Weighted Anderson clusters for the spin-(½, ½, 3/2) Heisenberg distorted diamond chain

Each cell n ∈ ℤ has spins aₙ, bₙ and cₙ of lengths ½, ½ and 3/2 (ħ = 1), and

H = Σₙ [aₙ·bₙ + cₙ·aₙ₊₁ + 1.5 bₙ·cₙ + 0.5 (aₙ·cₙ + bₙ·aₙ₊₁)].

Bound the ground-state energy per cell, e, by sharing each coupling among its copies in a finite cluster, equally and then optimally.

Gaps come from the printed, rounded bounds.

If the translates of K add up to H, then e is at least K's lowest level. All bounds are verified and rounded outwards. On the consecutive sites a₁, b₁, c₁, a₂ (written a₁…a₂), equal shares give

K = a₁·b₁ + c₁·a₂ + (3/2) b₁·c₁ + (1/2) (a₁·c₁ + b₁·a₂).

The sectors of K begin at −3.375 for total spin 0 (1 multiplet), −2.919 for 1 (3), −1.167 for 2 (3) and 2.625 for 3 (1). So e ≥ −3.375.

On b₁…c₂, equal shares give

K = a₂·b₂ + c₁·a₂ + (3/4) (b₁·c₁ + b₂·c₂) + (1/2) (a₂·c₂ + b₁·a₂).

The sectors of K begin at −2.922 for total spin ½ (6 multiplets), −3.123 for 3/2 (8), −2.073 for 5/2 (7), −0.828 for 7/2 (4) and 2.625 for 9/2 (1). So e ≥ −3.123.

The lowest multiplet has ⟨b₁·c₁⟩ = −1.249 and ⟨b₂·c₂⟩ = −1.236. To first order, moving part of a positive coupling to a copy with a higher mean raises the level. Optimizing and rounding gives

K = a₂·b₂ + c₁·a₂ + 0.4 b₁·c₁ + 1.1 b₂·c₂ + 0.5 a₂·c₂ + 0.5 b₁·a₂.

The sectors of K begin at −2.917 for total spin ½, −3.1202 for 3/2, −2.583 for 5/2, −0.845 for 7/2 and 2.625 for 9/2. So e ≥ −3.121.

Matrix-product states of bond dimension χ give e ≤ −3.058 (χ = 2), −3.0908 (χ = 4) and −3.0942 (χ = 8 to 48). For 10 of the 19 clusters tried, picked by their results, the table has the lower bound with equal shares, that level's total spin, and the bound with optimized shares. A gap is the distance to −3.0942 as a fraction of |e| ≈ 3.0942.

cluster | spins | states | equal shares | total spin | gap | optimized | gap | time
a₁…a₂ | 4 | 32 | −3.375 | 0 | 9.1% | −3.375 | 9.1% | 0.01 s
b₁…c₂ | 5 | 128 | −3.123 | 3/2 | 0.93% | −3.121 | 0.87% | 0.04 s
b₁…a₃ | 6 | 256 | −3.139 | 1 | 1.4% | −3.106 | 0.38% | 0.04 s
a₁…a₃ | 7 | 512 | −3.218 | ½ | 4.0% | −3.106 | 0.38% | 0.07 s
b₁…c₃ | 8 | 2048 | −3.110 | 2 | 0.51% | −3.1022 | 0.26% | 0.2 s
a₁…c₃ | 9 | 4096 | −3.174 | 3/2 | 2.6% | −3.1022 | 0.26% | 0.5 s
b₁…a₄ | 9 | 4096 | −3.118 | 3/2 | 0.77% | −3.0986 | 0.14% | 0.6 s
c₁…b₄ | 9 | 4096 | −3.247 | 5/2 | 4.9% | −3.106 | 0.38% | 1 s
a₁…a₄ | 10 | 8192 | −3.176 | 1 | 2.6% | −3.0986 | 0.14% | 1 s
a₁…b₄ | 11 | 16384 | −3.257 | 3/2 | 5.3% | −3.0986 | 0.14% | 4 s

So −3.0986 ≤ e ≤ −3.0942. The lower bound comes from the row b₁…a₄, by a separate certificate that is not printed. Optimized, b₁…a₃ already beats the −3.110 of eight spins with equal shares. The cluster c₁…b₄, which cuts b₁·c₁, a₁·c₁, b₁·a₂ on the left and b₄·c₄, a₄·c₄, b₄·a₅ on the right, leaves an optimized gap of 0.0118, which is 2.7 times the 0.0044 of b₁…a₄, which cuts a₁·b₁, a₁·c₁ on the left and a₄·b₄, a₄·c₄ on the right. On b₁…c₃ optimizing gains 0.0078. With the rest kept equal, reweighting aₙ·bₙ and cₙ·aₙ₊₁ alone recovers 12% of the unrounded gain; bₙ·cₙ alone, 26%; aₙ·cₙ and bₙ·aₙ₊₁ alone, 26% (separate gains need not add up).

On a₁…a₄, the rounded shares below, listed from left to right, prove e ≥ −3.1029. This cluster's −3.0986 in the table above uses the shares before rounding. At the optimum, some state of the lowest level gives all copies of a term one mean. The means are uncertified.

term | copies' means at equal shares | new shares | common mean at the optimum | trial state
aₙ·bₙ | 0.25, 0.04, 0.05 | 0.02, 0.37, 0.61 | 0.068 | 0.058
cₙ·aₙ₊₁ | −1.20, −1.20, −1.24 | 0.59, 0.49, −0.08 | −1.193 | −1.198
bₙ·cₙ | −1.25, −1.25, −1.25 | 0.21, 0.47, 0.82 | −1.247 | −1.246
aₙ·cₙ | −1.23, −0.32, −0.38 | 0, 0.25, 0.25 | −0.442 | −0.409
bₙ·aₙ₊₁ | 0.24, 0.24, 0.25 | 0.63, 0.48, −0.61 | 0.235 | 0.238

Periodic rings have the uncertified energies per cell −3.1057 for 2 cells (below [−3.0986, −3.0942]), −3.0952 for 3 (inside) and −3.0943 for 4 (inside).

With coupling J on aₙ·cₙ and bₙ·aₙ₊₁, the cluster b₁…c₂ has these rounded best shares. The upper bounds use χ ≤ 16.

J | equal-share bound | shares of bₙ·cₙ | e ≥ | e ≤
0.25 | −3.109 | 0.1, 1.4 | −3.0951 | −3.0909
0.75 | −3.216 | 7/12, 11/12 | −3.216 | −3.176
1 | −3.375 | 0.75, 0.75 | −3.375 | −3.329
1.5 | −3.831 | 1, 0.5 | −3.830 | −3.775